Spin-3/2 Ising model on the square lattice, with J₁, J₂, J₃, h and D

The infinite square lattice consists of the integer points (x, y), with metric R² = x² + y². Each site has a doubled spin S = ±1 or ±3, and H = Σ J SᵢSⱼ + Σ D Sᵢ² − Σ h Sᵢ, counting each pair once, with couplings labelled by symmetry class.

class | R² | example | pairs per site
1 | 1 | (0,0) to (1,0) | 2
2 | 2 | (0,0) to (1,1) | 2
3 | 4 | (0,0) to (2,0) | 2

Bound the ground-state energy per site, E₀, for (J₁, J₂, J₃, h, D) = (6, 3, −2, 25, 11), (6, 5, −2, 68, 9), (4, 1, 1, 39, 2), (−20, 21, 18, 192, 1), (8, 9, 4, 212, 15), (6, 3, 1, 29, 7) and (−8, 3, 2, 1, 10).

With spatial averages M = ⟨S⟩, Q = ⟨S²⟩ and C = ⟨SᵢSⱼ⟩, the energy per site is E = 2J₁C₁ + 2J₂C₂ + 2J₃C₃ − hM + DQ. An inequality that holds in every state of a small cluster can be averaged over all the cluster's symmetry images. That makes it a linear constraint on these moments in any configuration, periodic or not. Below, a, b, c, … are the values on a cluster's sites, in order, and brackets give the classes of their pairs. Each step adds a constraint that the last optimum violates, and minimizes E again. The steps were picked from a wider search, with the final certificate known.

For (6, 3, −2, 25, 11), E = −25M + 11Q + 12C₁ + 6C₂ − 4C₃. Term by term, E ≥ −262 at the moments (M, Q, C₁, C₂, C₃) = (3, 1, −9, −9, 9).
On the site a (0,0), ⟨(a−2)²⟩ = 4 − 4M + Q ≥ 1, as the sum is odd, so L₁ = 3 − 4M + Q ≥ 0. It was −8 at the last optimum; now linear programming gives E ≥ −212 at (1, 1, −9, −9, 9).
On (0,0), (1,0) [in class 1], (a+b−1)² ≥ 1 gives L₂ = −2M + Q + C₁ ≥ 0. It was −10; now E ≥ −102 at (3, 9, −3, −9, 9).
On (0,0), (1,1) [in class 2], (a+b−1)² ≥ 1 gives L₃ = −2M + Q + C₂ ≥ 0. It was −6; now E ≥ −99 at (0, 9, −9, −9, 9).
On the right triangle a (0,0), b (1,0), c (0,1) [ab, ac in class 1; bc in 2], (a+b+c)² ≥ 1 gives L₄ = −1 + 3Q + 4C₁ + 2C₂ ≥ 0. It was −28; now E ≥ −220/3 at (7/3, 9, −13/3, −13/3, 9).
On the sites of L₄, (a+b+c−2)² ≥ 1 gives L₅ = 3 − 12M + 3Q + 4C₁ + 2C₂ ≥ 0. It was −24; now E ≥ −118/3 at (1/3, 1, −1/3, −1/3, 9).
On (0,0), (2,0) [in class 3], (a−b+1)² ≥ 1 gives L₆ = Q − C₃ ≥ 0. It was −8; now E ≥ −70/3 at (1/3, 9, −25/3, 11/3, 9).
On the square a (0,0), b (1,0), c (0,1), d (1,1) [ab, ac, bd, cd in 1; ad, bc in 2], ⟨(a+b+c+d−3)²⟩ = 9 − 24M + 4Q + 8C₁ + 4C₂ ≥ 1, so L₇ = 2 − 6M + Q + 2C₁ + C₂ ≥ 0. It was −4; now E ≥ −22/3 at (1/3, 1, −1/3, −1/3, 1).
On the sites of L₇, ⟨(a+b+c+d−1)²⟩ = 1 − 8M + 4Q + 8C₁ + 4C₂ ≥ 1, so L₈ = −2M + Q + 2C₁ + C₂ ≥ 0. It was −2/3; now E ≥ −11/2 at (1/2, 1, 0, 0, 1).
The certificate is E + 11/2 = 4L₆ + (13/4)L₇ + (11/4)L₈ + (−1 + Q), in which no term is negative. From above, a search of periodic cells suggests S = −1 at (0,0); otherwise S = +1, with periods (2,0), (0,2) (4-site 2×2 cell). Per cell SᵢSⱼ sums to 0 over 8, 0 over 8 and 8 over 8 pairs, which matches the optimum, so E₀ = −11/2.
Relative to the ordering energy (a uniformly random configuration’s energy minus this one’s), 55 + 11/2 = 121/2, the gap went 424%, 341%, 160%, 155%, 112%, 56%, 29%, 3.0%, 0, and dropping one constraint reopens it to 53% (L₆), 8.3% (L₇) or 3.0% (L₈). For general couplings the multipliers are 2J₁ − 4J₂ on L₂, −2J₃ on L₆, (4J₂ + h − 4J₁)/4 on L₇, (4J₁ + 4J₂ − h)/4 on L₈ and 2J₂ + 2J₃ + D − 2J₁ on (−1 + Q). Varying h alone, the proof holds for 12 ≤ h ≤ 36. Above 36 the structure is beaten by S = +1 everywhere, with moments (1, 1, 1, 1, 1).

For (6, 5, −2, 68, 9), E = −68M + 9Q + 12C₁ + 10C₂ − 4C₃. With L₁ to L₈, E ≥ −129 at (3, 9, 5, −3, 9).
On the sites of L₃, −3a − 3b + ab ≥ −9 in all 4² states, so L₉ = 9 − 6M + C₂ ≥ 0. It was −12; now E ≥ −81 at (3, 9, −1, 9, 9).
On the sites of L₇, ⟨(a+b+c+d−5)²⟩ = 25 − 40M + 4Q + 8C₁ + 4C₂ ≥ 1, so L₁₀ = 6 − 10M + Q + 2C₁ + C₂ ≥ 0. It was −8; now E ≥ −65 at (1, 9, −1, −3, 9).
On the square a (0,0), b (1,0), c (0,1), d (1,1), add these lines, whose means follow the arrows:
  −3(a + b + c + d) → −12M
  ab + ac + bd + cd → 4C₁
  ad + bc → 2C₂
Over 4⁴ states the least sum is −18, so L₁₁ = 9 − 6M + 2C₁ + C₂ ≥ 0. It was −2; now E ≥ −63 at (1, 7, 0, −3, 7).
The certificate is E + 63 = 4L₆ + 3L₇ + 4L₉ + 2L₁₀ + L₁₁. Take S = −3 at (0,0); S = +1 at (0,1); otherwise S = +3, with periods (2,0), (0,2) (4-site 2×2 cell). Per cell SᵢSⱼ sums to 0 over 8, −24 over 8 and 56 over 8 pairs, which matches the optimum, so E₀ = −63.
Relative to the ordering energy, 45 + 63 = 108, the gap went 61%, 17%, 1.9%, 0, and dropping one constraint reopens it to 13% (L₆), 2.8% (L₇), 17% (L₉), 11% (L₁₀) or 1.9% (L₁₁). As Q = 7 + L₇ − L₁₁, any configuration within ε of E₀ has 7 − ε ≤ Q ≤ 7 + (1/3)ε.

For (4, 1, 1, 39, 2), E = −39M + 2Q + 8C₁ + 2C₂ + 2C₃. With L₁ to L₁₁, E ≥ −153/2 at (3/2, 9, −9/2, 9, −9).
On the sites of L₂, −3a − 3b + ab ≥ −9 in all 4² states, so L₁₂ = 9 − 6M + C₁ ≥ 0. It was −9/2; now E ≥ −61 at (1, 5, −3, 5, −9).
On (0,0), (1,0), (2,0) [ab, bc in 1; ac in 3], (a+b+c−4)² ≥ 1 gives L₁₃ = 15 − 24M + 3Q + 4C₁ + 2C₃ ≥ 0. It was −24; now E ≥ −93/2 at (3/2, 9, 0, 0, −3).
On the sites of L₆, −3a − 3b + ab ≥ −9 in all 4² states, so L₁₄ = 9 − 6M + C₃ ≥ 0. It was −3; now E ≥ −45 at (1, 9, −3, 3, −3).
The certificate is E + 45 = 2L₁₁ + L₁₂ + (3/4)L₁₃ + (1/2)L₁₄ + (1/4)(9 − Q). Take S = −3 where x − y ≡ 0 mod 3; otherwise S = +3 (3-site cell). Per cell SᵢSⱼ sums to −18 over 6, 18 over 6 and −18 over 6 pairs, which matches the optimum, so E₀ = −45.
Relative to the ordering energy, 10 + 45 = 55, the gap went 57%, 29%, 2.7%, 0, and dropping one constraint reopens it to 7.3% (L₁₁), 2.7% (L₁₂), 16% (L₁₃) or 2.7% (L₁₄). The simpler choice of S = +3 where x + y ≡ 0 mod 2; otherwise S = −1 (2-site √2×√2 cell) has moments (1, 5, −3, 5, 5), so the certificate's nonzero terms are L₁₁ = 2, L₁₃ = 4, L₁₄ = 8 and 9 − Q = 4, and it lies 2·2 + (3/4)·4 + (1/2)·8 + (1/4)·4 = 12 above the lower bound.

For (−20, 21, 18, 192, 1), E = −192M + Q − 40C₁ + 42C₂ + 36C₃. With L₁ to L₁₄, E ≥ −1053 at (0, 9, 9, −9, −9).
On a (−1,0), b (0,0), c (1,0), d (0,1), add:
  3b − 3(a + c + d) → −6M
  −(ab + bc + bd) → −3C₁
  ad + cd → 2C₂
  ac → C₃
Over 4⁴ states the least sum is −18, so L₁₅ = 18 − 6M − 3C₁ + 2C₂ + C₃ ≥ 0. It was −36; now E ≥ −3735/7 at (0, 9, −9/7, −45/7, −9).
On the square a (0,−1), b (−1,0), c (1,0), d (0,1), add:
  −3(a + b + c + d) → −12M
  ab + ac + bd + cd → 4C₂
  ad + bc → 2C₃
Over 4⁴ states the least sum is −18, so L₁₆ = 9 − 6M + 2C₂ + C₃ ≥ 0. It was −90/7; now E ≥ −443 at (0, 1, 3, 0, −9).
On the sites of L₆, (a+b−1)² ≥ 1 gives L₁₇ = −2M + Q + C₃ ≥ 0. It was −8; now E ≥ −435 at (0, 9, 3, 0, −9).
On the centred square a (0,−1), b (−1,0), c (0,0), d (1,0), e (0,1) [ac, bc, cd, ce in 1; ab, ad, be, de in 2; ae, bd in 3], ⟨(a+b−c+d+e−2)²⟩ = 4 − 12M + 5Q − 8C₁ + 8C₂ + 4C₃ ≥ 1, so L₁₈ = 3 − 12M + 5Q − 8C₁ + 8C₂ + 4C₃ ≥ 0. It was −12; now E ≥ −411 at (1, 9, 3, 0, −3).
The certificate is E + 411 = 15L₁₄ + 8L₁₅ + 5L₁₆ + 2L₁₈ + 9(9 − Q). Take S = −3 where 3x + 2y ≡ 0, 1, 3, 10 mod 12; otherwise S = +3 (12-site cell). Per cell SᵢSⱼ sums to 72 over 24, 0 over 24 and −72 over 24 pairs, which matches the optimum, so E₀ = −411.
Relative to the ordering energy, 5 + 411 = 416, the gap went 154%, 29%, 7.7%, 5.8%, 0, and dropping one constraint reopens it to 21% (L₁₄), 8.4% (L₁₅), 3.1% (L₁₆) or 5.8% (L₁₈). As C₁ = 3 − (1/3)L₁₅ + (1/3)L₁₆, any configuration within ε of E₀ has 3 − (1/24)ε ≤ C₁ ≤ 3 + (1/15)ε.

For (8, 9, 4, 212, 15), E = −212M + 15Q + 16C₁ + 18C₂ + 8C₃. With L₁ to L₁₈, E ≥ −1119/5 at (9/5, 21/5, 3, 9/5, 9/5).
On a (−1,0), b (0,0), c (1,0), d (0,1) [ab, bc, bd in 1; ad, cd in 2; ac in 3], ⟨(a+b+c+d−7)²⟩ = 49 − 56M + 4Q + 6C₁ + 4C₂ + 2C₃ ≥ 1, so L₁₉ = 24 − 28M + 2Q + 3C₁ + 2C₂ + C₃ ≥ 0. It was −18/5; now E ≥ −1419/7 at (27/14, 33/7, 30/7, 18/7, 18/7).
On the square a (0,−1), b (−1,0), c (1,0), d (0,1) [ab, ac, bd, cd in 2; ad, bc in 3], ⟨(a+b+c+d−7)²⟩ = 49 − 56M + 4Q + 8C₂ + 4C₃ ≥ 1, so L₂₀ = 12 − 14M + Q + 2C₂ + C₃ ≥ 0. It was −18/7; now E ≥ −198 at (9/4, 6, 9/2, 9/2, 9/2).
On the sites of L₁₈, ⟨(a+b+c+d+e−10)²⟩ = 100 − 100M + 5Q + 8C₁ + 8C₂ + 4C₃ ≥ 1, so L₂₁ = 99 − 100M + 5Q + 8C₁ + 8C₂ + 4C₃ ≥ 0. It was −6; now E ≥ −969/5 at (9/5, 21/5, 3, 12/5, 21/5).
On the sites of L₇, ⟨(a+b+c+d−7)²⟩ = 49 − 56M + 4Q + 8C₁ + 4C₂ ≥ 1, so L₂₂ = 12 − 14M + Q + 2C₁ + C₂ ≥ 0. It was −3/5; now E ≥ −963/5 at (9/5, 21/5, 3, 3, 3).
The certificate is E + 963/5 = (5/2)L₁ + (8/5)L₁₉ + (14/5)L₂₀ + (9/10)L₂₁ + 2L₂₂. Take S = +3 where 2x − y ≡ 0, 1 mod 5; otherwise S = +1 (5-site √5×√5 cell). Per cell SᵢSⱼ sums to 30 over 10, 30 over 10 and 30 over 10 pairs, which matches the optimum, so E₀ = −963/5.
Relative to the ordering energy, 75 + 963/5 = 1338/5, the gap went 12%, 3.8%, 2.0%, 0.45%, 0, and dropping one constraint reopens it to 1.3% (L₁), 0.26% (L₁₉), 1.7% (L₂₀), 2.0% (L₂₁) or 0.45% (L₂₂). The simpler choice of S = +3 where x − y ≡ 0, 1 mod 4; otherwise S = +1 (4-site cell) has moments (2, 5, 4, 4, 3), so the certificate's nonzero terms are L₁₉ = 1 and L₂₂ = 1, and it lies (8/5)·1 + 2·1 = 18/5 above the lower bound.

For (6, 3, 1, 29, 7), E = −29M + 7Q + 12C₁ + 6C₂ + 2C₃. With L₁ to L₂₂, E ≥ −27/2 at (1/2, 7, −3, 0, −6).
On the sites of L₁₈, ⟨(a+b+2c+d+e−3)²⟩ = 9 − 36M + 8Q + 16C₁ + 8C₂ + 4C₃ ≥ 1, so L₂₃ = 2 − 9M + 2Q + 4C₁ + 2C₂ + C₃ ≥ 0. It was −13/2; now E ≥ −13/2 at (1/2, 1, 0, 0, 1/2).
The certificate is E + 13/2 = L₂ + (1/2)L₃ + (5/4)L₇ + (1/4)L₈ + 2L₂₃. Take S = −1 where 2x + y ≡ 0 mod 4; otherwise S = +1 (4-site cell). Per cell SᵢSⱼ sums to 0 over 8, 0 over 8 and 4 over 8 pairs, which matches the optimum, so E₀ = −13/2.
Relative to the ordering energy, 35 + 13/2 = 83/2, the gap went 17%, 0, and dropping one constraint reopens it to 0.40% (L₈) or 17% (L₂₃). Dropping just L₂, L₃ or L₇ costs nothing. For general couplings the multipliers are D − 2J₂ on L₂, (2J₂ + D − 2J₁)/2 on L₃, (h − 10J₃ − 2D)/4 on L₇, (4J₁ + 4J₂ − 6J₃ − h)/4 on L₈ and 2J₃ on L₂₃. Varying h alone, the proof holds for 24 ≤ h ≤ 30.

For (−8, 3, 2, 1, 10), E = −M + 10Q − 16C₁ + 6C₂ + 4C₃. With L₁ to L₂₃, E ≥ −117 at (−3, 1, 9, 7, −7).
On the sites of L₂, (a−b+1)² ≥ 1 gives L₂₄ = Q − C₁ ≥ 0. It was −8; now E ≥ −69 at (−3, 9, 9, 3, −9).
On the sites of L₁₃, (a−b+c)² ≥ 1 gives L₂₅ = −1 + 3Q − 4C₁ + 2C₃ ≥ 0. It was −28; now E ≥ −55 at (−3, 9, 9, −4, 5).
On the sites of L₇, ⟨(a−b−c+d+1)²⟩ = 1 + 4Q − 8C₁ + 4C₂ ≥ 1, so L₂₆ = Q − 2C₁ + C₂ ≥ 0. It was −13; now E ≥ −47/11 at (−3, 43/11, −4/11, −51/11, −67/11).
On the sites of L₁₈, ⟨(a+b−c+d+e)²⟩ = 5Q − 8C₁ + 8C₂ + 4C₃ ≥ 1, so L₂₇ = −1 + 5Q − 8C₁ + 8C₂ + 4C₃ ≥ 0. It was −40; now E ≥ 5/3 at (1/3, 1, 1/2, 0, 0).
On the sites of L₁₈, ⟨(a+b−2c+d+e−1)²⟩ = 1 − 4M + 8Q − 16C₁ + 8C₂ + 4C₃ ≥ 1, so L₂₈ = −M + 2Q − 4C₁ + 2C₂ + C₃ ≥ 0. It was −1/3; now E ≥ 2 at (0, 1, 1/2, 0, 0).
The certificate is E − 2 = (5/4)L₂₅ + 3L₂₆ + (1/8)L₂₇ + L₂₈ + (5/8)(−1 + Q). Take S = −1 where y ≡ 0, 1 mod 4; otherwise S = +1 (4-site cell). Per cell SᵢSⱼ sums to 4 over 8, 0 over 8 and 0 over 8 pairs, which matches the optimum, so E₀ = 2.
Relative to the ordering energy, 50 − 2 = 48, the gap went 248%, 148%, 119%, 13%, 0.69%, 0, and dropping one constraint reopens it to 35% (L₂₅), 13% (L₂₆), 3.9% (L₂₇) or 0.69% (L₂₈). For general couplings the multipliers are (2J₃ − J₁ − 2J₂ − h)/4 on L₂₅, −J₁ − 2J₃ − h on L₂₆, (J₁ + 2J₂ + 2J₃ − h)/8 on L₂₇, h on L₂₈ and (9J₁ + 2J₂ − 6J₃ + 3h + 8D)/8 on (−1 + Q). Varying J₂ alone, the proof holds for 5/2 ≤ J₂ ≤ 11/2. Below 5/2 the structure is beaten by S = +1 everywhere, with moments (1, 1, 1, 1, 1).

The searches whose results were kept took 0.4 s.